Weighted Anderson clusters for the spin-(1, ½) Heisenberg dimerized J₁–J₂ chain

Each cell n ∈ ℤ has spins aₙ and bₙ of lengths 1 and ½ (ħ = 1), and

H = Σₙ [aₙ·bₙ + 0.5 bₙ·aₙ₊₁ − 2 (aₙ·aₙ₊₁ + bₙ·bₙ₊₁)].

Bound the ground-state energy per cell, e, by sharing each coupling among its copies in a finite cluster, equally and then optimally.

Gaps and percentage ranges come from the printed, rounded bounds, and the ranges are rounded outwards (lower ends down, upper ends up).

If the translates of K add up to H, then e is at least K's lowest level. All bounds are verified and rounded outwards. On the consecutive sites b₁, a₂, b₂, a₃ (written b₁…a₃), equal shares give

K = a₂·b₂ + (1/4) (b₁·a₂ + b₂·a₃) − 2 (a₂·a₃ + b₁·b₂).

For total spin 1, with b₁ + a₂ and b₁ + a₂ + b₂ of lengths (½, 0), (½, 1), (3/2, 1) or (3/2, 2), the matrix is [[−7/4, 35√2/24, −4/3, 0], [35√2/24, 35/24, 4√2/3, −√10/3], [−4/3, 4√2/3, 89/48, 19√5/48], [0, −√10/3, 19√5/48, 47/16]]. The sectors of K begin at (25 − 3√41)/8 ≈ 0.724 for total spin 0 (2 multiplets), −3.653 for 1 (4), −3.067 for 2 (3) and −1.75 for 3 (1). So e ≥ −3.653.

The lowest multiplet has ⟨b₁·a₂⟩ = −0.77 and ⟨b₂·a₃⟩ = −0.68. To first order, moving part of a positive coupling to a copy with a higher mean raises the level. Optimizing and rounding gives

K = a₂·b₂ − 0.25 b₁·a₂ + 0.75 b₂·a₃ − 2 a₂·a₃ − 2 b₁·b₂.

For total spin 1, with b₁ + a₂ and b₁ + a₂ + b₂ of lengths (½, 0), (½, 1), (3/2, 1) or (3/2, 2), the matrix is [[−5/4, 41√2/24, −4/3, 0], [41√2/24, 41/24, 4√2/3, −√10/3], [−4/3, 4√2/3, 83/48, 25√5/48], [0, −√10/3, 25√5/48, 37/16]]. The sectors of K begin at (25 − 3√41)/8 ≈ 0.724 for total spin 0, −3.6324 for 1, −3.394 for 2 and −1.75 for 3. So e ≥ −3.633.

Matrix-product states of bond dimension χ give e ≤ −3.384 (χ = 2), −3.440 (χ = 4) and −3.447 (χ = 8 to 48). For 9 of the 15 clusters tried, picked by their results, the table has the lower bound with equal shares, that level's total spin, and the bound with optimized shares. A gap is the distance to −3.447 as a fraction of |e| ≈ 3.447.

cluster | spins | states | equal shares | total spin | gap | optimized | gap | time
a₁…b₂ | 4 | 36 | −3.639 | 1 | 5.6% | −3.633 | 5.4% | 0.01 s
a₁…a₃ | 5 | 108 | −3.541 | 2 | 2.7% | −3.534 | 2.5% | 0.03 s
a₁…b₃ | 6 | 216 | −3.551 | 3/2 | 3.0% | −3.534 | 2.5% | 0.1 s
a₁…a₄ | 7 | 648 | −3.508 | 5/2 | 1.8% | −3.499 | 1.5% | 0.2 s
a₁…b₄ | 8 | 1296 | −3.517 | 2 | 2.0% | −3.497 | 1.5% | 0.4 s
b₁…b₅ | 9 | 2592 | −3.526 | 3/2 | 2.3% | −3.497 | 1.5% | 1 s
a₁…a₅ | 9 | 3888 | −3.493 | 3 | 1.3% | −3.481 | 0.99% | 1 s
a₁…b₅ | 10 | 7776 | −3.500 | 5/2 | 1.5% | −3.480 | 0.96% | 3 s
b₁…b₆ | 11 | 15552 | −3.507 | 2 | 1.7% | −3.479 | 0.93% | 9 s

So −3.479 ≤ e ≤ −3.447. The lower bound comes from the row b₁…b₆, by a separate certificate that is not printed. The cluster b₁…b₅, which cuts a₁·b₁, a₁·a₂, b₀·b₁ on the left and b₅·a₆, a₅·a₆, b₅·b₆ on the right, leaves an optimized gap of 0.050, which is 1.5 times the 0.034 of a₁…a₅, which cuts b₀·a₁, a₀·a₁, b₀·b₁ on the left and a₅·b₅, a₅·a₆, b₄·b₅ on the right. On b₁…b₅ optimizing gains 0.029. With the rest kept equal, reweighting aₙ·bₙ alone recovers 37% of the unrounded gain; bₙ·aₙ₊₁ alone, 30%; aₙ·aₙ₊₁ and bₙ·bₙ₊₁ alone, 25% (separate gains need not add up).

On b₁…b₆, the rounded shares below, listed from left to right, prove e ≥ −3.480. This cluster's −3.479 in the table above uses the shares before rounding. At the optimum, some state of the lowest level gives all copies of a term one mean. The means are uncertified.

term | copies' means at equal shares | new shares | common mean at the optimum | trial state
aₙ·bₙ | −0.75, −0.70, −0.70, −0.71, −0.81 | 0.05, 0.35, 0.37, 0.18, 0.05 | −0.711 | −0.706
bₙ·aₙ₊₁ | −0.75, −0.64, −0.63, −0.63, −0.67 | 0.02, 0.05, 0.1, 0.23, 0.1 | −0.640 | −0.627
aₙ·aₙ₊₁ | 0.98, 0.98, 0.98, 0.98 | −0.68, −0.59, −0.35, −0.38 | 0.983 | 0.976
bₙ·bₙ₊₁ | 0.25, 0.24, 0.24, 0.24, 0.24 | 0.04, 0.1, −1.34, −0.91, 0.11 | 0.241 | 0.238

The classical energy is −3.25, so fluctuations deepen it by 6.0 to 7.1%. Linear spin-wave theory gives −3.4274, above [−3.479, −3.447].

With coupling J on aₙ·aₙ₊₁ and bₙ·bₙ₊₁, the cluster b₁…a₃ has these rounded best shares. The upper bounds use χ ≤ 16.

J | equal-share bound | shares of bₙ·aₙ₊₁ | e ≥ | e ≤
−0.5 | −1.821 | −0.15, 0.65 | −1.770 | −1.671
−1 | −2.422 | −0.25, 0.75 | −2.389 | −2.248
−3 | −4.895 | −0.25, 0.75 | −4.881 | −4.669
−4 | −6.141 | −0.25, 0.75 | −6.129 | −5.900